Weighted clusters for the spin-1/2 J–Q model on the pendant-spin square-octagon lattice, J = (1, 0.6, 0.6), Q = 1

Spins 1/2 sit on the infinite square-octagon lattice with one extra site hanging from every site. Its 2D cell has eight sites (A1 to A4, B1 to B4), and A3(0,−1) is A3 shifted by (0,−1) cells. Each cell's ten bonds form three symmetry classes:
class 1, J₁ = 1: A1–A2, A1–A4, A2–A3, A3–A4 (making squares)
class 2, J₂ = 0.6: A1–A3(0,−1), A2–A4(−1,0) (making dimers)
class 3, J₃ = 0.6: A1–B1, A2–B2, A3–B3, A4–B4 (to the pendant sites, making dimers)
H = Σ J Sᵢ·Sⱼ − Q Σ R counts each bond once, with Q = 1 and ħ = 1. Each cell has a term R on the ring A1–A2–A3–A4. On a ring 1–2–3–4, R = Π₁₂Π₃₄ + Π₁₄Π₂₃, with the singlet projector Πᵢⱼ = 1/4 − Sᵢ·Sⱼ. Bound the ground-state energy per site, e.

Bounds are rounded outwards (lower ones down, upper ones up). Unless stated otherwise, gaps and percentages come from the printed numbers.

Let c₁, c₂, c₃ be the means of ⟨S·S⟩ over each class and r that of ⟨R⟩ over the rings. Then e = 0.5 c₁ + 0.15 c₂ + 0.3 c₃ − 0.125 r. One bond has S·S = −3/4, 1/4 at total spin 0, 1, with levels −0.75, 0.25 in class 1; −0.45, 0.15 in classes 2 and 3. R lies between 0 and 3/2. Term by term, e ≥ −(1/2) × 0.75 − (3/4) × 0.45 − (1/8) × 1.5 = −0.9000.

Any state bounds e from above. These repeat a unit along the given cell vectors, perhaps with commuting or disjoint gates on top, so that interval arithmetic can evaluate them on the infinite lattice.
optimized unit | repeated by | e ≤
16 unentangled spins | (1,1) (1,−1) | −0.3 + 10⁻⁶
one 16-site cluster | (1,1) (1,−1) | −0.4706
one 16-site cluster joined by three 4-site gates | (1,1) (1,−1) | −0.4719

For Anderson's cluster bound, spread one cell's total couplings, 4 for c₁, 1.2 for c₂, 2.4 for c₃ and −1 for r, over the matching terms in a cluster, to make an operator W. Averaged over its symmetry copies, ⟨W⟩ = 8e in the ground state, so e ≥ λ/8 for its lowest eigenvalue λ. The weights can be tuned, and other terms added with weights that cancel over equivalent places, since neither changes that average. These are five of 38 clusters tried with tuned weights, each the best trade-off of bound and simplicity in its size range, except III, picked as a weaker contrast:
I, A1 with its four neighbours and three further sites: A1, A3(0,−1), B1, A2, A4, A3, B3(0,−1), B3
II, a class-1 square with six of its eight neighbours: A1, A2, A3, A4, B2, B4, B1, B3, A1(0,1), A3(0,−1)
III, a class-2 bond with four of its six neighbours and four further sites: A1, A3(0,−1), A2, A4, A2(0,−1), A4(0,−1), A3, A1(0,−1), B3, B1(0,−1)
IV, A1 with its four neighbours and eight further sites: A1, A3(0,−1), B1, A2, A4, A3, B3, B2, B4, A2(0,−1), A4(0,−1), A2(1,0), A4(−1,0)
V, a class-2 bond with its six neighbours and eight further sites: A1, A3(0,−1), B1, B3(0,−1), A2, A4, A2(0,−1), A4(0,−1), A3, A1(0,−1), B3, B1(0,−1), B2, B4, B2(0,−1), B4(0,−1)

The table has certified lower bounds on e, with the number of free weights in brackets. The gap is from a row's best bound to the best trial state's energy, relative to 0.4563, that state's depth below the infinite-temperature energy −0.015625.
cluster | sites | bonds by class | equal weights | tuned weights | added pair terms | added four-site terms | gap | seconds
I | 8 | 4+1+3 | −0.5391 | −0.4945 (3) | −0.4866 (7) | −0.4866 (17) | 3.2% | 0.3
II | 10 | 4+2+4 | −0.4891 | −0.4879 (1) | −0.4865 (5) | −0.4864 (33) | 3.2% | 0.9
III | 10 | 8+1+2 | −0.5255 | −0.5193 (1) | −0.5114 (2) | none free | 8.7% | 0.2
IV | 13 | 6+3+4 | −0.4904 | −0.4838 (5) | −0.4820 (22) | not run | 2.2% | 2
V | 16 | 8+1+8 | −0.4879 | −0.4827 (3) | −0.4788 (11) | not run | 1.5% | 20
On V, tuned weights close 33% of the gap from −0.4879 and added pair terms 24%. The 8 sites of I beat the 10 of III by 0.0248.

Number the sites of IV from 1 to 13. Each row's terms share its weight evenly.
for | terms | equal weight | mean in a ground state of that W | tuned weight
c₁ | 1–4, 1–5 | 4/3 | −0.435 | 2.6
c₁ | 2–10, 2–11 | 4/3 | −0.496 | 0.3
c₁ | 4–6, 5–6 | 4/3 | −0.439 | 1.1
c₂ | 1–2 | 0.4 | −0.099 | 0.6
c₂ | 4–13, 5–12 | 0.8 | −0.207 | 0.6
c₃ | 1–3 | 0.6 | −0.297 | 0.8
c₃ | 4–8, 5–9 | 1.2 | −0.271 | 1.2
c₃ | 6–7 | 0.6 | −0.301 | 0.4
r | 1–4–6–5 | −1 | 1.207 | −1
Equal weights let c₁ be −0.496 on 2–10 but −0.435 on the equivalent 1–4. Tuning gives these two terms the weights 0.15 and 1.3, and both means become −0.454 in a mixture of the tuned W's lowest states. For total Sᶻ = 1/2, 3/2, 5/2, 7/2, 9/2, W's lowest levels are −3.8698, −3.8698, −3.7843, −3.6332, −3.3707, and no other sector goes below the least of them. With these rounded weights, interval Cholesky factorization proves W ≥ −3.8699, so e ≥ −0.4838.

That optimum still tells apart operators that the lattice makes equivalent. Added terms equalize the sets (a), (b) and (c) in turn, each the best of up to four tried, using eight of the 17 further free weights.
set | added terms | mean just before its turn | weight
(a) | S·S on 2–8, 2–9 | −0.215 | 0.109
(a) | S·S on 3–12, 3–13 | −0.289 | −0.066
(a) | S·S on 7–12, 7–13 | −0.310 | −0.043
(b) | S·S on 1–8, 1–9 | 0.169 | −0.376
(b) | S·S on 3–4, 3–5 | 0.175 | 0.548
(b) | S·S on 4–7, 5–7 | 0.169 | −0.685
(b) | S·S on 6–8, 6–9 | 0.173 | 0.513
(c) | S·S on 1–10, 1–11 | 0.121 | 0.032
(c) | S·S on 1–12, 1–13 | 0.116 | −0.451
(c) | S·S on 2–4, 2–5 | 0.122 | 0.13
(c) | S·S on 6–12, 6–13 | 0.129 | 0.289
The nine earlier weights are now 4.186, 0.441, −0.627, 0.704, 0.496, 1.361, 1.199, −0.16, −1. With this rounding, W ≥ −3.8597, so e ≥ −0.4825, a gain of 0.0013. With unrounded weights, the three steps bring 48.5%, 24.0% and 27.5% of the gain. The table's −0.4820 comes from a separate certificate, with all 22 free weights tuned to seven decimals.

The best lower bound is the table's entry for V with added pair terms, whose certificate isn't printed. So −0.4788 ≤ e ≤ −0.4719, which is 0.1719 to 0.1788 below the unentangled state's −0.3. Diagonalizing 16 sites with periods (1,1) (1,−1) gives an uncertified −0.4785.
uncertified mean | optimum of cluster V | best trial state | difference × coefficient in e
c₁ | −0.4562 | −0.4615 | −0.0027
c₂ | −0.1297 | −0.0605 | 0.0104
c₃ | −0.2368 | −0.2289 | 0.0024
r | 1.2814 | 1.3074 | −0.0033
The last column adds up to 0.0068, which differs from cluster V's gap of 0.0069 owing to rounding.

Retuning cluster IV, without added terms, at other values of Q gives these bounds, beside its uncertified means:
Q | e ≥ | c₁ | c₂ | c₃ | r
0.25 | −0.3767 | −0.39 | −0.25 | −0.38 | 0.97
0.5 | −0.4092 | −0.42 | −0.22 | −0.33 | 1.10
0.75 | −0.4452 | −0.44 | −0.19 | −0.29 | 1.20
1.25 | −0.5243 | −0.46 | −0.14 | −0.21 | 1.32
1.5 | −0.5662 | −0.47 | −0.12 | −0.19 | 1.36
2 | −0.6528 | −0.48 | −0.10 | −0.15 | 1.41
Used as a trial state at another Q, the original ground state has energy e + (−0.125 r)(Q − 1), which can't be below that row's bound. Since e ≤ −0.4719, Q = 2 gives r ≤ (−0.6528 + 0.4719)/(−0.125) ≤ 1.448 and Q = 0.25 gives r ≥ (−0.3767 + 0.4719)/0.09375 ≥ 1.015.